Casimir bounds for Fe₈ as a sulfide-bridged trigonal prism with both ends capped

All 8 sites are Fe²⁺ (s = 2). H = Σ J Sᵢ·Sⱼ over 15 bonds (model values, cm⁻¹):
J = 150 on 2–3, 2–4, 3–4, 5–6, 5–7, 6–7
J = 100 on 2–5, 3–6, 4–7
J = 50 on 1–2, 1–3, 1–4, 5–8, 6–8, 7–8
Bound E₀, the lowest of its 390,625 energies, by splitting H into solvable pieces.

Bounds are rounded outwards (lower ones down, upper ones up). Gaps, the slack and its shares come from the printed numbers.

If H is a sum of pieces, E₀ is at least the sum of their lowest eigenvalues. S(A) sums the spins on the sites A, so S(A)² = Σ s(s+1) + 2Σ Sᵢ·Sⱼ. Two such spins of sizes a and b, coupled to c (written a ⊗ b → c), have S(A)·S(B) = [c(c+1) − a(a+1) − b(b+1)]/2. Images are under the 12 symmetries generated by (3 4)(6 7), (2 3)(5 6) and (1 8)(2 5)(3 6)(4 7).

Minimizing each bond, E₀ ≥ −6×50×2×(2 + 1) − 6×150×2×(2 + 1) − 3×100×2×(2 + 1) = −9000. That would need S₂·S(1,3,4,5) = −4×6 = −24, below its minimum −18.

A star is a site with some of its neighbours. A linear program shares the couplings among stars:
  50 S₂·S(1,3,4,5) ≥ −50×2×(8 + 1) = −900 [6 images]
  25 S₂·S(3,4) ≥ −25×2×(4 + 1) = −250; likewise S₃·S(2,4), S₄·S(2,3), S₅·S(6,7), S₆·S(5,7) and S₇·S(5,6)
Pairs in several pieces get their full J: 2×50 + 2×25 = 150 on 2–3; 2×50 = 100 on 2–5 (and pairs equivalent by symmetry). So E₀ ≥ −6×900 − 6×250 = −6900. No weights do better: ⟨Sᵢ·Sⱼ⟩ = −4 on 1–2, 1–3, 1–4, 2–5, 3–6, 4–7, 5–8, 6–8, 7–8; −5 on 2–3, 2–4, 3–4, 5–6, 5–7, 6–7 obeys all such inequalities at this energy. But it makes S(1,2,3,4)² = 24 + 2×(−3×4 − 3×5) = −30, below its minimum 0.

Adding triangles and tetrahedra:
  25 S(1,2,3,4)² ≥ 0; likewise S(5,6,7,8)²
  50 S(2,3,4)² ≥ 0; likewise S(5,6,7)²
  100 S₂·S₅ ≥ −100×2×(2 + 1) = −600; likewise S₃·S₆ and S₄·S₇
Pairs in several pieces get their full J: 100 + 50 = 150 on 2–3 (and pairs equivalent by symmetry). Subtract the squares' s(s+1) terms, 500×6 = 3000. So E₀ ≥ −3×600 − 3000 = −4800. Bicliques such as S(1,2)·S(3,4) gain nothing.

S(A)², S(B)² and S(A)·S(B) commute, so mixed pieces are solvable too, bonded or not:
  5 S(1,8)·S(2…7) + 25 S(2…7)² is least at 4 ⊗ 0 → 4: 5×0 + 25×0 = 0
  25 S₂·S(1,3,4,5) + 5 S(1,3,4,5)² is least at 2 ⊗ 5 → 3: 25×(−12) + 5×30 = −150 [6 images]
  −15 S₁·S(5,6,7) + 8 S(5,6,7)² is least at 2 ⊗ 1 → 3: −15×2 + 8×2 = −14 [2 images]
  −35 S₂·S(6,7) + 12 S(6,7)² is least at 2 ⊗ 2 → 4: −35×4 + 12×6 = −68 [6 images]
Pairs in several pieces get their full J: 25 + 2×10 + 5 = 50 on 1–2; 10 + 5 − 15 = 0 on 1–5; 50 + 2×25 + 24 + 16 + 10 = 150 on 2–3; 50 + 2×25 = 100 on 2–5; 50 + 2×10 − 2×35 = 0 on 2–6 (and pairs equivalent by symmetry). Subtract the squares' s(s+1) terms, 462×6 = 2772. So E₀ ≥ −6×150 − 2×14 − 6×68 − 2772 = −4108.

Any state's mean energy bounds E₀ from above. A collinear state with 3, 4, 5, 8 down frustrates 1–2, 3–4, 5–8, 6–7 and gives −4×600 − 3×400 − 4×200 + 2×200 + 2×600 = −2800. In a coupled state Sᵢ acts as gᵢS(A) (projection theorem), with g = 1 at first. Joining A to B adds the energy K times the product S(A)·S(B), where K = Σ J gᵢgⱼ over the bonds between them:
  Align S(1,6) to 4: g = 1/2.
  Align S(4,5) to 4: g = 1/2.
  Align S(7,8) to 4: g = 1/2, inner bonds 50×4 = 200.
  S(1,6) with S₃, 4 ⊗ 2 → 2: product (6 − 20 − 6)/2 = −10, K = 50×(1/2) + 100×(1/2) = 75, energy −750; g scales by (20 − 10)/6 = 5/3 and −2/3.
  S(1,3,6) with S(7,8), 2 ⊗ 4 → 2: product (6 − 6 − 20)/2 = −10, K = 150×(1/2)×(5/6) + 50×(1/2)×(5/6) = 250/3, energy −2500/3; g scales by (6 − 10)/6 = −2/3 and 5/3.
  S(1,3,6,7,8) with S(4,5), 2 ⊗ 4 → 2: product (6 − 6 − 20)/2 = −10, K = 50×(−5/9)×(1/2) + 150×(4/9)×(1/2) + 150×(−5/9)×(1/2) + 100×(1/2)×(5/6) + 150×(1/2)×(5/6) + 50×(1/2)×(5/6) = 925/9, energy −9250/9; g scales by (6 − 10)/6 = −2/3 and 5/3.
  S(1,3…8) with S₂, 2 ⊗ 2 → 0: product (0 − 6 − 6)/2 = −6, K = 50×(10/27) + 150×(−8/27) + 150×(5/6) + 100×(5/6) = 4925/27, energy −9850/9.
So E₀ ≤ 200 − 750 − 2500/3 − 9250/9 − 9850/9 = −31550/9, with S = 0.

method | certified E₀ | relative gap to −3861.2
15 bonds | ≥ −9000.0 | 133%
+ 74 stars | ≥ −6900.0 | 79%
+ 10 triangles and tetrahedra | ≥ −4800.0 | 24%
+ 9 bicliques | ≥ −4800.0 | 24%
15 pieces as above | ≥ −4108.0 | 6.4%
best mixed pieces found (<0.1 s) | ≥ −4104.8 | 6.3%
SDP, ⟨O†O⟩ ≥ 0 for O linear in the spins (6 moments, <0.1 s) | ≥ −4600.1 | 19%
SDP, O quadratic (59 moments, <0.1 s) | ≥ −3967.9 | 2.8%
collinear | ≤ −2800.0 | 27%
coupled | ≤ −3505.5 | 9.2%
matrix-product state (80 multiplets kept, S = 1, 3 s) | ≤ −3861.2 | 0

Uncertified ⟨Sᵢ·Sⱼ⟩, averaged over images, in the matrix-product state (coupled state in brackets): −0.61 (−1.46) on 1–2, −2.47 (−1.83) on 2–3, −4.84 (−4.72) on 2–5. The last split's slack, −3861.2 + 4108 = 246.8, divides among its pieces by how far their means in that state (from unrounded correlations) exceed their minima:
piece | mean | minimum | share with images
−35 S₂·S(6,7) + 12 S(6,7)² | −49.8 | −68 | 44%
25 S₂·S(1,3,4,5) + 5 S(1,3,4,5)² | −133 | −150 | 41%
−15 S₁·S(5,6,7) + 8 S(5,6,7)² | 0.3 | −14 | 12%
5 S(1,8)·S(2…7) + 25 S(2…7)² | 6.9 | 0 | 3%